H₄³⁺ as a zigzag: a lower bound from the local energy, built term by term

An electron moves around these fixed nuclei, with positions (x, y, z) in bohr:
  1: charge 1 at (1.25, 0.43, 0)
  2: charge 1 at (0.5, −0.25, 0)
  3: charge 1 at (−0.5, 0.25, 0)
  4: charge 1 at (−1.25, −0.43, 0)
E is the ground-state energy. In atomic units, without the constant repulsion between the nuclei, H = −∇²/2 + V, where V is the sum over the nuclei of −(charge)/(distance from the nucleus). Write Δ for ∇².
A variational calculation with many Gaussians gives E ≈ −2.9141 (computed). The task is to prove a lower bound without a basis set.

Terms that are alike share a coefficient, and are written as sums:
  Σ is over all the nuclei
  Σ_A is over nuclei 1 and 4
  Σ_B is over nuclei 2 and 3
  Σ_K is over the pairs (1, 2) and (4, 3), 1.0 apart
  Σ_L is over the pair (2, 3), 1.1 apart
Inside a sum, a is the electron's distance from the first nucleus and b from the second. So |∇a| = 1 and Δa = 2/a, and c = ∇a·∇b is the cosine of the angle between the directions to the two nuclei. Also r² = x² + y² + z².

The local energy of φ = exp(−S) is
  W = Hφ/φ = V + ΔS/2 − |∇S|²/2.
For any state ψ, integration by parts gives ⟨ψ|H − W|ψ⟩ = ∫|∇ψ − ψ∇φ/φ|²/2 ≥ 0, so E ≥ inf W (Barta's inequality). Here S must be finite inside the region. It may have cusps, but no kink across a surface, which would add a delta function to W. W is concave in the coefficients of S, so optimizing them is a convex problem with one constraint for each configuration, and only a few constraints are active. Adding a multiple of f to S changes W at the rate Δf/2 − ∇S·∇f. It can raise the best bound by at most its coefficient times the sum of these rates, weighted by the active constraints' Lagrange multipliers. Limits are for ε → 0⁺. Where W diverges, the constraint is that its leading coefficient is not negative, and the rates are those of that coefficient. The rates use the printed coefficients. Multipliers and optimized values are only computed. The multipliers add up to 1, apart from those where W diverges, and negligible ones are left out. “Proved” means that W ≥ the bound was verified for all configurations by interval arithmetic on boxes, with 1/r as a coordinate far away, and with each pole bounded through its coefficient. Proved bounds are rounded down, and the gaps and their percentages come from the bounds and E as printed.

Start with S = α Σ_A(a) + β Σ_B(a), a product of orbitals on all the nuclei. W's poles at the nuclei must not be negative, so α ≥ 1 and β ≥ 1. But far away all the ∇a are parallel, so |∇S|² tends to at least 16, and the best bound is only −8. S needs each cusp only near its own nucleus.

Each new term comes from a scan of simple ones, with additive constants sized from the variational calculation. Every candidate in turn is added, with all the coefficients roughly optimized, and one is picked by how close its bound comes to the computed E, with a penalty for a long formula. The other candidates shown are sampled afterwards, favouring those that gain, but leaving out any that beat it or nearly tie. Pairs of the candidates shown are tried too, though some may be skipped. A pair is kept only if it looks clearly better than those tried that include the term picked and have no tiny coefficient. The search also tries dropping a term that it added earlier, or changing any additive constant in it. These tries are reported only when they are adopted.

Round 1. About 130 candidates are tried for a term γf, including these:
  f = ln(0.7 Σ_A(exp(−1.2a)) + Σ_B(exp(−1.2a))).
  f = Σ_L(ln(a² + b²)), Δf = Σ_L(12/(a² + b²) − 4a²/(a² + b²)² − 4b²/(a² + b²)² − 8abc/(a² + b²)²).
  f = ln(Σ(1/(5 + a)⁴)), for which, with m for the sum, ∇m = Σ((−4/(5 + a)⁵)∇a), Δm = Σ(20/(5 + a)⁶ − 8/(a(5 + a)⁵)) and Δf = Δm/m − |∇m|²/m².
  f = ln(0.5 Σ_A(exp(−2a)) + Σ_B(exp(−2a))).
  f = 1/Σ(1/(2 + a)), for which, with m for the sum, ∇m = Σ((−1/(2 + a)²)∇a), Δm = Σ(2/(2 + a)³ − 2/(a(2 + a)²)) and Δf = 2|∇m|²/m³ − Δm/m².
  f = ln(Σ(1/(2 + a)⁴)), for which, with m for the sum, ∇m = Σ((−4/(2 + a)⁵)∇a), Δm = Σ(20/(2 + a)⁶ − 8/(a(2 + a)⁵)) and Δf = Δm/m − |∇m|²/m².
  f = Σ_L(ln(0.2 + ab)), Δf = Σ_L(2a/(b(0.2 + ab)) + 2b/(a(0.2 + ab)) + 2c/(0.2 + ab) − a²/(0.2 + ab)² − b²/(0.2 + ab)² − 2abc/(0.2 + ab)²).
With all the coefficients optimized again:
  f | best γ | bound
  ln(0.7 Σ_A(exp(−1.2a)) + Σ_B(exp(−1.2a))) | −1.2 | −2.99
  Σ_L(ln(a² + b²)) | no gain (meaning under about 1% of what is left to gain)
  ln(Σ(1/(5 + a)⁴)) | −3.1 | −3.15
  ln(0.5 Σ_A(exp(−2a)) + Σ_B(exp(−2a))) | −0.48 | −3.10
  1/Σ(1/(2 + a)) | 9.7 | −3.08
  ln(Σ(1/(2 + a)⁴)) | −0.85 | −3.26
  Σ_L(ln(0.2 + ab)) | 0.50 | −3.96
Keep ln(0.7 Σ_A(exp(−1.2a)) + Σ_B(exp(−1.2a))), so that S = α Σ_A(a) + β Σ_B(a) + γ ln(0.7 Σ_A(exp(−1.2a)) + Σ_B(exp(−1.2a))).
With γ = −1.2, β = 0.13 and α = 0.2, E ≥ −2.997 is proved, which leaves a gap of 0.083 to the computed E.
At the optimum, the active constraints are:
  (1) (−0.95, 0.43, 0), 0.48 from nucleus 3: multiplier 0.62
  (2) (0, 0, 0.56), 0.79 from nuclei 2 and 3: multiplier 0.38

Round 2. About 120 candidates are tried for a term δf, including these:
  f = Σ_A(√(2 + a²)), Δf = Σ_A(3/√(2 + a²) − a²/((2 + a²)√(2 + a²))).
  f = Σ_B(√(0.2 + a²)), Δf = Σ_B(3/√(0.2 + a²) − a²/((0.2 + a²)√(0.2 + a²))).
  f = Σ_K(1/(a² + b²)), Δf = Σ_K(−12/(a² + b²)² + 8a²/(a² + b²)³ + 8b²/(a² + b²)³ + 16abc/(a² + b²)³).
  f = Σ_B(√(1 + a²)), Δf = Σ_B(3/√(1 + a²) − a²/((1 + a²)√(1 + a²))).
  f = Σ_K(ln(0.2 + ab)), Δf = Σ_K(2a/(b(0.2 + ab)) + 2b/(a(0.2 + ab)) + 2c/(0.2 + ab) − a²/(0.2 + ab)² − b²/(0.2 + ab)² − 2abc/(0.2 + ab)²).
  f = z²/(0.2 + r²), Δf = 2/(0.2 + r²) − 14z²/(0.2 + r²)² + 8r²z²/(0.2 + r²)³.
  f = xy/√(0.2 + r²), Δf = 3r²xy/((0.2 + r²)²√(0.2 + r²)) − 7xy/((0.2 + r²)√(0.2 + r²)).
With all the coefficients optimized again:
  f | rates at (1), (2) | weighted sum | best δ | bound
  Σ_A(√(2 + a²)) | −0.12, 0.54 | 0.13 | 0.28 | −2.959
  Σ_B(√(0.2 + a²)) | −0.19, 0.93 | 0.24 | 0.085 | −2.978
  Σ_K(1/(a² + b²)) | 0.78, 0.91 | 0.83 | 0.0057 | −2.990
  Σ_B(√(1 + a²)) | −0.16, 0.95 | 0.26 | 0.21 | −2.954
  Σ_K(ln(0.2 + ab)) | −1.3, −0.27 | −0.91 | −0.018 | −2.979
  z²/(0.2 + r²) | 0.78, −4.5 | −1.2 | −0.0042 | −2.991
  xy/√(0.2 + r²) | 1.5, 0 | 0.93 | 0.020 | −2.980
Keep Σ_B(√(1 + a²)), so that S = α Σ_A(a) + β Σ_B(a) + γ ln(0.7 Σ_A(exp(−1.2a)) + Σ_B(exp(−1.2a))) + δ Σ_B(√(1 + a²)).
With δ = 0.2, γ = −1.31, β = −0.01 and α = 0.12, E ≥ −2.956 is proved, which leaves a gap of 0.042.
At the optimum, the active constraints are:
  (1) (−1.4, 0.3, 0), 0.75 from nucleus 4: multiplier 0.63
  (2) (−0.39, −0.16, 0), 0.42 from nucleus 3: multiplier 0.37
  (3) (0.5 + ε, −0.25, 0), on nucleus 2: εW → β − 0.772γ − 1 (to three digits), multiplier 0.039

Round 3. About 110 candidates are tried for a term ηf, including these:
  f = Σ_L(1/(2 + ab)), Δf = Σ_L(−2a/(b(2 + ab)²) − 2b/(a(2 + ab)²) − 2c/(2 + ab)² + 2a²/(2 + ab)³ + 2b²/(2 + ab)³ + 4abc/(2 + ab)³).
  f = Σ_A(√(1 + a²)), Δf = Σ_A(3/√(1 + a²) − a²/((1 + a²)√(1 + a²))).
  f = Σ_K(1/(a² + b²)).
  f = Σ_A(a²/(1 + a)), Δf = Σ_A(6/(1 + a) − 6a/(1 + a)² + 2a²/(1 + a)³).
With all the coefficients optimized again:
  f | rates at (1), (2), (3) | weighted sum | best η | bound
  Σ_L(1/(2 + ab)) | 0.22, −0.24, −0.28 | 0.039 | 0.046 | −2.9523
  Σ_A(√(1 + a²)) | −0.62, 1.4, 0 | 0.13 | 0.16 | −2.9473
  Σ_K(1/(a² + b²)) | 2.0, −2.1, 0 | 0.48 | no gain
  Σ_A(a²/(1 + a)) | −0.66, 1.4, 0 | 0.10 | 0.14 | −2.9469
Keep Σ_A(a²/(1 + a)), so that S = α Σ_A(a) + β Σ_B(a) + γ ln(0.7 Σ_A(exp(−1.2a)) + Σ_B(exp(−1.2a))) + δ Σ_B(√(1 + a²)) + η Σ_A(a²/(1 + a)).
With η = 0.14, δ = 0.16, γ = −1.306, β = −0.003 and α = 0.044, E ≥ −2.948 is proved, which leaves a gap of 0.034.
At the optimum, the active constraints are:
  (1) (−1.33, 0.45, 0), 0.85 from nucleus 3: multiplier 0.35
  (2) (−0.31, −0.16, 0), 0.45 from nucleus 3: multiplier 0.23
  (3) (0, 0, 1.2), 1.3 from nuclei 2 and 3: multiplier 0.22
  (4) (0.82, −0.17, 0), 0.33 from nucleus 2: multiplier 0.2
  (5) (1.25 + ε, 0.43, 0), on nucleus 1: εW → α − 0.732γ − 1 (to three digits), multiplier 0.039

Round 4. About 100 candidates are tried for a term ζf, including these:
  f = ln(1.5 Σ_A(exp(−2a)) + Σ_B(exp(−2a))).
  f = ln(Σ(1/(0.5 + a)²)), for which, with m for the sum, ∇m = Σ((−2/(0.5 + a)³)∇a), Δm = Σ(6/(0.5 + a)⁴ − 4/(a(0.5 + a)³)) and Δf = Δm/m − |∇m|²/m².
  f = Σ_K(ab/(3 + a + b)), Δf = Σ_K(2a/(b(3 + a + b)) + 2b/(a(3 + a + b)) + 2c/(3 + a + b) − 2a(2 + c)/(3 + a + b)² − 2b(2 + c)/(3 + a + b)² + 4ab(1 + c)/(3 + a + b)³).
  f = ln(Σ(exp(−2a))), for which, with m for the sum, ∇m = Σ((−2 exp(−2a))∇a), Δm = Σ((4 − 4/a) exp(−2a)) and Δf = Δm/m − |∇m|²/m².
With all the coefficients optimized again:
  f | rates at (1), (2), (3), (4), (5) | weighted sum | best ζ | bound
  ln(1.5 Σ_A(exp(−2a)) + Σ_B(exp(−2a))) | 1.2, −1.1, 2.2, −1.7, −1.8 | 0.24 | 0.084 | −2.943
  ln(Σ(1/(0.5 + a)²)) | 1.3, −0.52, 1.2, −1.0, −3.4 | 0.27 | 0.0026 | −2.946
  Σ_K(ab/(3 + a + b)) | −0.57, 0.78, −0.54, 0.044, 0.25 | −0.12 | −0.071 | −2.944
  ln(Σ(exp(−2a))) | 1.29, −1.21, 2.15, −1.95, −1.71 | 0.19 | 0.083 | −2.940
Keep ln(Σ(exp(−2a))), so that S = α Σ_A(a) + β Σ_B(a) + γ ln(0.7 Σ_A(exp(−1.2a)) + Σ_B(exp(−1.2a))) + δ Σ_B(√(1 + a²)) + η Σ_A(a²/(1 + a)) + ζ ln(Σ(exp(−2a))).
With ζ = 0.08, η = 0.12, δ = 0.14, γ = −1.48, β = −0.01 and α = 0.055, E ≥ −2.942 is proved, which leaves a gap of 0.028.
At the optimum, the active constraints are:
  (1) (0.47, −0.01, 0.77), 0.81 from nucleus 2: multiplier 0.4
  (2) (−0.4, −0.1, 0), 0.36 from nucleus 3: multiplier 0.3
  (3) (1.7, 0, 0), 0.62 from nucleus 1: multiplier 0.3
  (4) (1.25 + ε, 0.43, 0), on nucleus 1: εW → α − 0.732γ − 1.71ζ − 1 (to three digits), multiplier 0.12

Round 5. About 90 candidates are tried for a term κf, including these:
  f = Σ_K((a − b)²/(a + b)²), Δf = Σ_K(4(a − b)/(a(a + b)²) − 4(a − b)/(b(a + b)²) + 4(1 − c)/(a + b)² − 4(a − b)²/(a(a + b)³) − 4(a − b)²/(b(a + b)³) + 12(1 + c)(a − b)²/(a + b)⁴).
  f = y²/(2 + r²)², Δf = 2/(2 + r²)² − 28y²/(2 + r²)³ + 24r²y²/(2 + r²)⁴.
  f = Σ_K((a − b)³), Δf = Σ_K(−6a²/b + 30a + 6b²/a − 30b − 12ac + 12bc).
  f = Σ_K(1/(a² + b²)).
  f = Σ_K(ln(0.2 + ab)).
With all the coefficients optimized again:
  f | rates at (1), (2), (3), (4) | weighted sum | best κ | bound
  Σ_K((a − b)²/(a + b)²) | 0.47, 0.33, 0.41, −4.0 | −0.07 | no gain
  y²/(2 + r²)² | 0.13, 0.17, 0.042, 0 | 0.12 | 0.087 | −2.9318
  Σ_K((a − b)³) | 1.6, 1.8, −0.48, 3.1 | 1.4 | 0.0061 | −2.9343
  Σ_K(1/(a² + b²)) | 1.3, −2.5, 1.8, 0 | 0.31 | 0.0019 | −2.9401
  Σ_K(ln(0.2 + ab)) | −1.7, 3.6, −2.8, 5.1 | 0.17 | 0.0085 | −2.9398
Keep y²/(2 + r²)², so that S = α Σ_A(a) + β Σ_B(a) + γ ln(0.7 Σ_A(exp(−1.2a)) + Σ_B(exp(−1.2a))) + δ Σ_B(√(1 + a²)) + η Σ_A(a²/(1 + a)) + ζ ln(Σ(exp(−2a))) + κy²/(2 + r²)².
With κ = 0.09, ζ = 0.14, η = 0.11, δ = 0.17, γ = −1.66, β = −0.05 and α = 0.026, E ≥ −2.9324 is proved, which leaves a gap of 0.018.

In all, S = 0.026 Σ_A(a) − 0.05 Σ_B(a) − 1.66 ln(0.7 Σ_A(exp(−1.2a)) + Σ_B(exp(−1.2a))) + 0.17 Σ_B(√(1 + a²)) + 0.11 Σ_A(a²/(1 + a)) + 0.14 ln(Σ(exp(−2a))) + 0.09y²/(2 + r²)²
gives E ≥ −2.9324. The gap is 0.63% of the binding energy, −E.